Slicing a valley into transverse oscillators

(a) A particle in two dimensions has H = −∇² + V with V = 4x⁴ + (x²/2 + 1)²y² (ħ²/2m = 1). E₀ is its lowest energy. Bound E₀ from below by solving for y at fixed x, and from above by a trial state.
(b) As in (a), with V = 4x⁴ + (2x² + 1)²y².
(c) As in (a), with V = 4x⁴ + (4x² + 1)²y².

Bounds are rounded outwards (lower ones down, upper ones up). Gaps and percentages come from the rounded numbers as printed.

(a) At fixed x the y oscillator has energy at least x²/2 + 1. So E₀ is at least the lowest level of a particle on the line, for which now V = 4x⁴ + x²/2 + 1. Its ground state is even, so work on x > 0. For real W(x), integrating ‖ψ′ + Wψ‖² by parts gives H = A†A + U, with A = d/dx + W and U = V + W′ − W² (W(0) = 0 leaves no boundary term). As A†A ≥ 0, E₀ ≥ inf U, and a number lies under U if the difference can be written with no negative term.

With W = ax, U = 4x⁴ + (1/2 − a²)x² + a + 1, and inf U is largest near a = 1.69. For W = 3x/2,
  W′ = 3/2 and W² = 9x²/4
  U = 4x⁴ − 7x²/4 + 5/2
  U − 591/256 = 4x⁴ − 7x²/4 + 49/256 = 4(x² − 7/32)² ≥ 0
so E₀ ≥ 591/256 > 2.308.

With W = bx² + ax, U = (4 − b²)x⁴ − 2abx³ + (1/2 − a²)x² + 2bx + a + 1, and inf U is largest near a = 1.62 and b = 0.666. For W = 4x²/5 + 8x/5,
  W′ = 8x/5 + 8/5 and W² = 16x⁴/25 + 64x³/25 + 64x²/25
  U = 84x⁴/25 − 64x³/25 − 103x²/50 + 8x/5 + 13/5
  U − 13/5 = 84x⁴/25 − 64x³/25 − 103x²/50 + 8x/5 = x(x − 3/4)²(84x/25 + 539/260) + (529/1300)x(x − 95/92)² ≥ 0
so E₀ ≥ 13/5 = 2.6.

Upper bound, in the plane. Under ψ², let x and y be independent Gaussians with variances α and β, and means 0. The Gaussian has ⟨H⟩ = 1/(4α) + 1/(4β) + 12α² + β(3α²/4 + α + 1), and α = 5/24 and β = 5/12 give E₀ ≤ 6/5 + 3/5 + 25/48 + 4765/9216 < 2.838.

So 2.600 ≤ E₀ ≤ 2.838, a gap of 8.5% of the zero-point energy. Numerically (uncertified) E₀ ≈ 2.8012. On the same scale the lower bounds 2.308 and 2.600 miss it by 18% and 7.2%, and the upper by 1.3%. The problem on the line has its level near 2.7952, so slicing causes 3.0% of the best lower bound's miss.

(b) At fixed x the y oscillator has energy at least 2x² + 1. So E₀ is at least the lowest level of a particle on the line, for which now V = 4x⁴ + 2x² + 1.

With W = ax, U = 4x⁴ + (2 − a²)x² + a + 1, and inf U is largest near a = 2.00. For W = 2x,
  W′ = 2 and W² = 4x²
  U = 4x⁴ − 2x² + 3
  U − 11/4 = 4x⁴ − 2x² + 1/4 = 4(x² − 1/4)² ≥ 0
so E₀ ≥ 11/4 = 2.75.

With W = bx² + ax, U = (4 − b²)x⁴ − 2abx³ + (2 − a²)x² + 2bx + a + 1, and inf U is largest near a = 1.96 and b = 0.563. For W = 5x²/8 + 31x/16,
  W′ = 5x/4 + 31/16 and W² = 25x⁴/64 + 155x³/64 + 961x²/256
  U = 231x⁴/64 − 155x³/64 − 449x²/256 + 5x/4 + 47/16
  U − 47/16 = 231x⁴/64 − 155x³/64 − 449x²/256 + 5x/4 = x(x − 2/3)²(231x/64 + 145/64) + (1/8)x(x − 259/192)² + 511x/32768 ≥ 0
so E₀ ≥ 47/16 > 2.937.

Upper bound, in the plane. The Gaussian has ⟨H⟩ = 1/(4α) + 1/(4β) + 12α² + β(12α² + 4α + 1), and α = 3/16 and β = 3/8 give E₀ ≤ 4/3 + 2/3 + 27/64 + 417/512 = 1657/512 < 3.237.

So 2.937 ≤ E₀ ≤ 3.237, a gap of 9.5% of the zero-point energy. Numerically (uncertified) E₀ ≈ 3.1600. On the same scale the lower bounds 2.750 and 2.937 miss it by 13% and 7.1%, and the upper by 2.4%. The problem on the line has its level near 3.1085, so slicing causes 23% of the best lower bound's miss.

(c) At fixed x the y oscillator has energy at least 4x² + 1. So E₀ is at least the lowest level of a particle on the line, for which now V = 4x⁴ + 4x² + 1.

With W = ax, U = 4x⁴ + (4 − a²)x² + a + 1, and inf U is largest near a = 2.38. For W = 5x/2,
  W′ = 5/2 and W² = 25x²/4
  U = 4x⁴ − 9x²/4 + 7/2
  U − 19/6 = 4x⁴ − 9x²/4 + 1/3 = 4(x² − 9/32)² + 13/768 ≥ 0
so E₀ ≥ 19/6 > 3.16.

With W = bx² + ax, U = (4 − b²)x⁴ − 2abx³ + (4 − a²)x² + 2bx + a + 1, and inf U is largest near a = 2.36 and b = 0.464. For W = x²/3 + 7x/3,
  W′ = 2x/3 + 7/3 and W² = x⁴/9 + 14x³/9 + 49x²/9
  U = 35x⁴/9 − 14x³/9 − 13x²/9 + 2x/3 + 10/3
  U − 10/3 = 35x⁴/9 − 14x³/9 − 13x²/9 + 2x/3 = x(x − 1/2)²(35x/9 + 55/24) + (1/24)x(x − 3/2)² ≥ 0
so E₀ ≥ 10/3 > 3.33.

Upper bound, in the plane. The Gaussian has ⟨H⟩ = 1/(4α) + 1/(4β) + 12α² + β(48α² + 8α + 1), and α = 1/6 and β = 1/4 give E₀ ≤ 3/2 + 1 + 1/3 + 11/12 = 15/4 = 3.75.

So 3.33 ≤ E₀ ≤ 3.75, a gap of 12% of the zero-point energy. Numerically (uncertified) E₀ ≈ 3.602. On the same scale the lower bounds 3.16 and 3.33 miss it by 12% and 7.6%, and the upper by 4.1%. The problem on the line has its level near 3.484, so slicing causes 43% of the best lower bound's miss.